The 4pσ level of LiH³⁺ at R = 1.5 bohr

An electron in ℝ³ has H = −½Δ − 3/r_A − 1/r_B in atomic units, with A and B fixed 1.5 apart. In ξ = (r_A+r_B)/1.5 and η = (r_B−r_A)/1.5, 4pσ has axial angular momentum m = 0, 2 nodes in ξ and one node in η. We enclose the 4pσ eigenvalue E.

Bounds are rounded outwards (lower ones down, upper ones up). Gaps and percentages come from the printed numbers, unless stated otherwise.

At R = 0 the level is the 4p state of charge 4, at −1/2. 3sσ and 4pσ never cross, so at large R they end at −1/2 (n = 3 on A) and −9/32 (n = 4 on A), 4pσ with parabolic numbers n₁ = 2, n₂ = 1.

With E = −(8/9)p², 2r_Ar_B(H−E) splits into
X = −∂(ξ²−1)∂ + p²(ξ²−1) − 6ξ on ξ > 1 and Y = −∂(1−η²)∂ + p²(1−η²) − 3η on |η| < 1.
Let α be X's third eigenvalue, and β Y's second. Both grow with p, and they cancel at the p of 4pσ. So any p and λ with α ≥ λ ≥ −β prove E ≥ −(8/9)p², and the reverse inequalities prove the reverse.

For a lower bound take p = 0.76 and λ = −2.8, and put ν = 6/2p = 75/19 and x = 1.52(ξ−1). Expand in Laguerre functions, f = e^(−x/2) Σ cₖLₖ(x). X is the diagonal 3.04(k+1/2) − ν(ν−1) − 6, plus D†D with D = x d/dx + x/2 − 56/19. D†D is a sum of squares that link neighbouring k. Dropping the squares that reach k ≥ 5 can only lower X + 2.8. It leaves a diagonal tail ≥ 1.88 and this form, exact in the proof and rounded here:
−13.31c₀² − 10.27c₁² − 7.234c₂² − 4.194c₃² − 1.154c₄² + (2.947c₀ + c₁)² + (1.947c₁ + 2c₂)² + (0.9474c₂ + 3c₃)² + (−0.05263c₃ + 4c₄)².
Gaussian elimination, here and below on the exact form, gives the pivots −4.63 (c₀), −3.60 (c₁), 1.87 (c₂), 0.492 (c₃), 14.8 (c₄). Each negative one counts an eigenvalue under λ, and with 2 negative pivots, α ≥ −2.8.

On series Σ (2l+1)uₗPₗ(η) of Legendre polynomials, Y − 2.8 has the form Σ [(2l+1)(l²+l−5.8)uₗ² + 3(l+1)(uₗ−uₗ₊₁)² + 0.5776(l+1)(l+2)(uₗ−uₗ₊₂)²/(2l+3)]. Dropping the squares that reach l ≥ 5 leaves a tail ≥ 24.2 and this symmetric 5×5 band matrix:
l | diagonal | to l+1 | to l+2 | pivot
0 | −2.415 | −3 | −0.3851 | −2.41
1 | −1.707 | −6 | −0.6931 | 2.02
2 | 17.38 | −9 | −0.9902 | 2.34
3 | 65.09 | −12 | – | 14.2
4 | 140.8 | – | – | 121
With one negative pivot, β ≥ 2.8 and E ≥ −(8/9)(0.76)² ≥ −0.5135.

For an upper bound keep every square, but set the coefficients with k ≥ 5 or l ≥ 5 to zero, which can only raise α and β. At p = 0.755, λ = −2.85 and ν = 600/151, X + 2.85 gives
−13.46c₀² − 10.44c₁² − 7.415c₂² − 4.395c₃² − 1.375c₄² + (2.974c₀ + c₁)² + (1.974c₁ + 2c₂)² + (0.9735c₂ + 3c₃)² + (−0.02649c₃ + 4c₄)² + (−1.026c₄)²,
with pivots −4.61 (c₀), −3.62 (c₁), 1.83 (c₂), −0.0523 (c₃), 15.9 (c₄), so α < −2.85. Y − 2.85 gives Σ [(2l+1)(l²+l−5.85)uₗ² + 3(l+1)(uₗ−uₗ₊₁)² + 0.570025(l+1)(l+2)(uₗ−uₗ₊₂)²/(2l+3)]:
l | diagonal | to l+1 | to l+2 | pivot
0 | −2.470 | −3 | −0.3800 | −2.47
1 | −1.866 | −6 | −0.6840 | 1.78
2 | 17.11 | −9 | −0.9772 | −0.0886
3 | 66.00 | −12 | – | 1464
4 | 156.9 | – | – | 159
With 2 negative pivots, β < 2.85 and E < −0.5066.

Keeping N Laguerre and L Legendre terms, and tuning p, gives these bounds on E. The spreads are the distances between the two bounds on α, and on β, at the true p.
N | L | α spread | β spread | lower | upper | gap/(−E) | time
0 | 0 | – | – | −1.15 | none | – | 5 ms
4 | 3 | 1 | 0.4 | −0.554 | −0.507 | 9.2% | 7 ms
5 | 5 | 1×10⁻⁵ | 0.001 | −0.509398 | −0.509343 | 0.011% | 7 ms
5 | 7 | 1×10⁻⁵ | 1×10⁻⁷ | −0.50934483 | −0.50934412 | 0.00014% | 6 ms
6 | 7 | 2×10⁻⁶ | 1×10⁻⁷ | −0.509344776 | −0.509344677 | 1.9×10⁻⁵% | 7 ms
8 | 7 | 7×10⁻⁸ | 1×10⁻⁷ | −0.509344761 | −0.509344750 | 2.2×10⁻⁶% | 9 ms
The first row, with no squares, solves 10p + 3/p − 9/p² = 7. With long cuts but one whole group of squares omitted, the bound is −0.822 without D†D (61% too low), −0.731 without 3(1−η) (44% too low) and −0.528 without p²(1−η²) (3.7% too low).

Uncertified, the eigenfunctions of X and Y for 4pσ have ⟨ξ⟩ = 3.089, ⟨ξ²⟩ = 17.03, ⟨η⟩ = −0.200 and ⟨η²⟩ = 0.422. So ⟨1/r_A⟩ = (4/3)(3.089 − 0.200)/(17.03 − 0.422) = 0.232, ⟨1/r_B⟩ = (4/3)(3.089 + 0.200)/(17.03 − 0.422) = 0.264. Their unrounded values give ⟨−½Δ⟩ = 0.450 and, by the virial theorem, dE/dR = 0.039.

Going through the united atom's n = 4 shell, cuts that reach a gap of 0.01% before rounding give:
level | ξ, η nodes | p | N | L | E
4sσ | 3, 0 | 0.70 | 8 | 5 | [−0.42997, −0.42996]
4pσ | 2, 1 | 0.76 | 5 | 6 | [−0.50935, −0.50934]
4pπ | 2, 0 | 0.72 | 6 | 4 | [−0.45647, −0.45642]
4dσ | 1, 2 | 0.78 | 5 | 6 | [−0.54337, −0.54334]
4dπ | 1, 1 | 0.75 | 5 | 5 | [−0.50493, −0.50490]
4dδ | 1, 0 | 0.73 | 4 | 4 | [−0.47697, −0.47695]
4fσ | 0, 3 | 0.76 | 4 | 7 | [−0.51168, −0.51167]
4fπ | 0, 2 | 0.76 | 4 | 6 | [−0.50800, −0.50798]
4fδ | 0, 1 | 0.75 | 3 | 5 | [−0.49921, −0.49920]
4fφ | 0, 0 | 0.74 | 3 | 4 | [−0.48810, −0.48807]
This proves 4dσ < 4fσ < 4pσ < 4fπ < 4dπ < 4fδ < 4fφ < 4dδ < 4pπ < 4sσ.